The ground-state spin of Cu₁₂ as a Möbius ladder with 6 rungs

All 12 sites are Cu²⁺ (s = 1/2). H = Σ J Sᵢ·Sⱼ over 18 bonds (model values, cm⁻¹):
J = 30 on 2–8, 4–5, 5–6, 5–11
J = 20 on 2–3, 3–4, 6–7, 7–8, 10–11, 11–12
J = −20 on 1–2, 1–7, 1–12, 3–9, 4–10, 6–12, 8–9, 9–10
Without diagonalizing, which total spin from 0 to 6 has the least energy E(S)? M is the total Sᶻ.

Bounds are rounded outwards (lower ones down, upper ones up) unless marked “about”. Differences and the percentage come from the printed bounds.

Lieb–Mattis fails on the loop 1–7–6–12–1, with its 1 antiferromagnetic bond. A best collinear state turns 3, 5, 8, 9, 10 down and frustrates 4–10, 6–7, 11–12, for an energy −100 + 2×15 = −70 and |M| = 1.

S(A) sums the spins on the sites A, and a ⊗ b → c gives the sizes of two spins and of their sum. In a coupled state Sᵢ acts as gᵢS(A) (projection theorem), with g = 1 at first. Joining A to B adds the energy K times the product S(A)·S(B), where K = Σ J gᵢgⱼ over the bonds between them:
  Align S(1,2,7) to 3/2: g = 1/3, inner bonds −2×20×0.25 = −10.
  Align S(3,8,9) to 3/2: g = 1/3, inner bonds −2×20×0.25 = −10.
  Align S(4,6) to 1: g = 1/2.
  Align S(10,12) to 1: g = 1/2.
  S(4,6) with S₅, 1 ⊗ 1/2 → 1/2: product (0.75 − 2 − 0.75)/2 = −1, K = 2×30×(1/2) = 30, energy −30; g scales by (2 − 1)/0.75 = 4/3 and −1/3.
  S(1,2,7) with S(3,8,9), 3/2 ⊗ 3/2 → 0: product (0 − 3.75 − 3.75)/2 = −3.75, K = 2×20×(1/3)×(1/3) + 30×(1/3)×(1/3) = 70/9, energy −175/6.
  S(10,12) with S₁₁, 1 ⊗ 1/2 → 1/2: product (0.75 − 2 − 0.75)/2 = −1, K = 2×20×(1/2) = 20, energy −20; g scales by (2 − 1)/0.75 = 4/3 and −1/3.
  S(4,5,6) with S(10,11,12), 1/2 ⊗ 1/2 → 1: product (2 − 0.75 − 0.75)/2 = 0.25, K = −2×20×(2/3)×(2/3) + 30×(−1/3)×(−1/3) = −130/9, energy −65/18.
So min E ≤ −2×10 − 30 − 175/6 − 20 − 65/18 = −925/9, with S = 1 carried by S(4,5,6,10,11,12). A matrix-product state certifies E(1) ≤ −113.64. Any sector with a lower bound above that is out.

Split H − 50M into solvable pieces, whose minima add up to a lower bound. M′ is a piece's own M:
  −20 S₁·S₂ is least at 1/2 ⊗ 1/2 → 1: 20×(−0.25) = −5; likewise S₈·S₉
  −20 S₁·S₇ is least at 1/2 ⊗ 1/2 → 1: 20×(−0.25) = −5; likewise S₃·S₉
  −20 S₁·S₁₂ is least at 1/2 ⊗ 1/2 → 1: 20×(−0.25) = −5; likewise S₉·S₁₀
  5 S₂·S₃ − 5M′ is least at 1/2 ⊗ 1/2 → 0: 5×(−0.75) − 5×0 = −3.75; likewise S₇·S₈
  20 S₃·S₄ − 20M′ is least at 1/2 ⊗ 1/2 → 0: 20×(−0.75) − 20×0 = −15; likewise S₆·S₇
  −20 S₄·S₁₀ is least at 1/2 ⊗ 1/2 → 1: 20×(−0.25) = −5; likewise S₆·S₁₂
  20 S₅·S₁₁ − 20M′ is least at 1/2 ⊗ 1/2 → 0: 20×(−0.75) − 20×0 = −15
  15 S₂·S(3,8) − 22.5M′ is least at 1/2 ⊗ 1 → 1/2: 15×(−1) − 22.5×(1/2) = −26.25; likewise S₈·S(2,7)
  20 S₅·S(4,6) − 30M′ is least at 1/2 ⊗ 1 → 1/2: 20×(−1) − 30×(1/2) = −35
  10 S₅·S(4,6,11) is least at 1/2 ⊗ 3/2 → 1: 10×(−1.25) = −12.5
  20 S₁₁·S(10,12) − 30M′ is least at 1/2 ⊗ 1 → 1/2: 20×(−1) − 30×(1/2) = −35
Bonds in several pieces get their full J: 15 + 5 = 20 on 2–3; 2×15 = 30 on 2–8; 20 + 10 = 30 on 4–5, 5–11 (and bonds equivalent by symmetry). The pieces' fields total 0 on 1, 9; 2×22.5 + 5 = 50 on 2, 8; 22.5 + 20 + 5 = 47.5 on 3, 7; 30 + 20 = 50 on 4, 5, 6, 11; 30 on 10, 12. The field missing on single spins costs at most 2×50×(1/2) + 2×2.5×(1/2) + 2×20×(1/2) = 72.5. The sum is −2×5 − 2×5 − 2×5 − 2×3.75 − 2×15 − 2×5 − 15 − 2×26.25 − 35 − 12.5 − 35 − 72.5 = −300, so at M = S, E(S) ≥ −300 + 50S. That reaches −113.64 at S ≈ 3.73, and excludes S ≥ 4.

A moment bound minimizes ⟨H⟩ requiring only ⟨O†O⟩ ≥ 0 for spin polynomials O of a given degree (at degree 3, scalars and vectors on connected sites), and that S² acts as S(S+1) in the moments used. Optimality adds two facts about a sector's lowest state: ⟨[H, Sᵢ·Sⱼ×Sₖ]⟩ = 0, and ⟨[O, [H, O]]⟩ ≥ 0 for O = Σ c Sᵢ·Sⱼ. Certified bounds on E(S) (costs are for S = 1), with a dash where one wasn't run:
S | multiplets | degree 1 (36 moments, <0.1 s) ≥ | degree 2 (796, 0.7 s) ≥ | + optimality (796, 2 s) ≥ | + degree 3 (3027, 9 s) ≥ | trial ≤
0 | 132 | −219.45 | −113.83 | −113.00 | −109.98 | −109.21
1 | 297 | −225.51 | −118.36 | −117.46 | −114.86 | −113.64
2 | 275 | −227.37 | −116.14 | −115.20 | −113.16 | −112.57
3 | 154 | −224.34 | −103.06 | – | – | –
The spins not listed are already excluded.

Degree 1 removes none; degree 2 removes S = 3; optimality removes S = 0; degree 3 removes S = 2. E(1) is enclosed to 1.22 cm⁻¹ (1.1% of 113.64). So the ground state has S = 1, as the collinear state suggests. The lowest level of another spin lies between −113.16 + 113.64 = 0.48 and −112.57 + 114.86 = 2.29 cm⁻¹ higher. In H − hM, no higher spin crosses before h = 0.48 cm⁻¹, about 0.51 T at g = 2 (0.9337 cm⁻¹ per tesla).

Uncertified mean ⟨Sᶻᵢ⟩ at M = S = 1 in the last relaxation (trial state in brackets): 0.14 (0.12) on {1,9}, 0.01 (−0.001) on {2,8}, 0.07 (0.15) on {3,7}, 0.02 (−0.07) on {4,6}, 0.06 (0.14) on {5}, 0.33 (0.33) on {10,12}, −0.19 (−0.20) on {11}. Over all sites they add up to M, apart from rounding.